Quantum Max Cut on a graph with 6 vertices and 6 edges, with weights

On 6 qubits, hᵢⱼ = (1 − SWAPᵢⱼ)/2 projects on a singlet. Bound the top eigenvalue λ of Σ w hᵢⱼ over the 6 edges:
w = 3 on 1–2
w = 2 on 4–5, 4–6, 5–6
w = 1 on 2–3, 3–4

Bounds are rounded outwards (lower ones down, upper ones up). Percentages come from the printed bounds, and the share of λ that the matching achieves is rounded down.

Any state's score bounds λ from below. A maximum cut, {1,3,5,6} | {2,4}, misses 5–6, and scores 9/2 as a product state. Singlets on the matching 1–2, 3–4, 5–6 leave 1/4 on the other edges, and score 6 + 5/4 = 7.25.

From above, a star of d edges has Σh ≤ (d+1)/2, so the positive parts of 2⟨h⟩ − 1 form a fractional matching. Its dual, yᵢ + yⱼ ≥ w with y = 2 on {1} and 1 on {2,4,5,6} (0 elsewhere), gives λ ≤ (11 + 6)/2 = 8.5.

Squares of Hermitian operators are nonnegative, and expand by h² = h and {hᵢⱼ, hᵢₖ} = (hᵢⱼ + hᵢₖ − hⱼₖ)/2.
  (9 − 8h₁₂ − 2h₂₃)² = 81 − 72h₁₂ − 24h₂₃ − 8h₁₃, weight 1
  (3 − 2(h₄₅ + h₄₆ + h₅₆))² = 9 − 6(h₄₅ + h₄₆ + h₅₆), weight 8
The weighted sum is ≥ 0, with constant 81 + 8×9 = 153. Dropping non-edges, each coefficient of −h should reach 24w:
  1–2: 72
  2–3: 24
  3–4: 0, short by 24
  4–5, 4–6: 8×6 = 48
  5–6: 8×6 = 48
Since h ≤ 1, λ ≤ (153 + 24)/24 = 7.375.

Diagonalization certifies 7.30277 ≤ λ ≤ 7.30278. Measured from the lower end, the stars are 16% off and these squares 0.99%. At level k of a hierarchy, a semidefinite program finds the best sum of squares of degree-k polynomials in Paulis or swaps:
  Pauli level 1 (11 moments): λ ≤ 8.7501, 20% off
  swap level 1 (38 moments): λ ≤ 7.30278, <0.001% off
  Pauli level 2 (38 moments): λ ≤ 7.30278, <0.001% off
  swap level 2 (47 moments, 0.2 s): λ ≤ 7.30278, <0.001% off

Total spin 3 scores 0. For each lower total spin S, the top eigenvalue, and its bound from swap level 1 with ⟨hS²⟩ = S(S+1)⟨h⟩ imposed:
  S = 2, irrep [5,1], dimension 6 − 1 = 5: x/2 ≈ 3.462, where x⁴ − 16x³ + 80x² − 124x + 36 = 0; bound 3.509
  S = 1, irrep [4,2], dimension 15 − 6 = 9: 6.731; bound 6.733
  S = 0, irrep [3,3], dimension 20 − 15 = 5: x/2 ≈ 7.303, where x² − 22x + 108 = 0; bound 7.303
Only S = 0 has a bound reaching λ.

By the printed squares alone, the matching achieves 7.25/7.375 ≥ 98.3% of λ.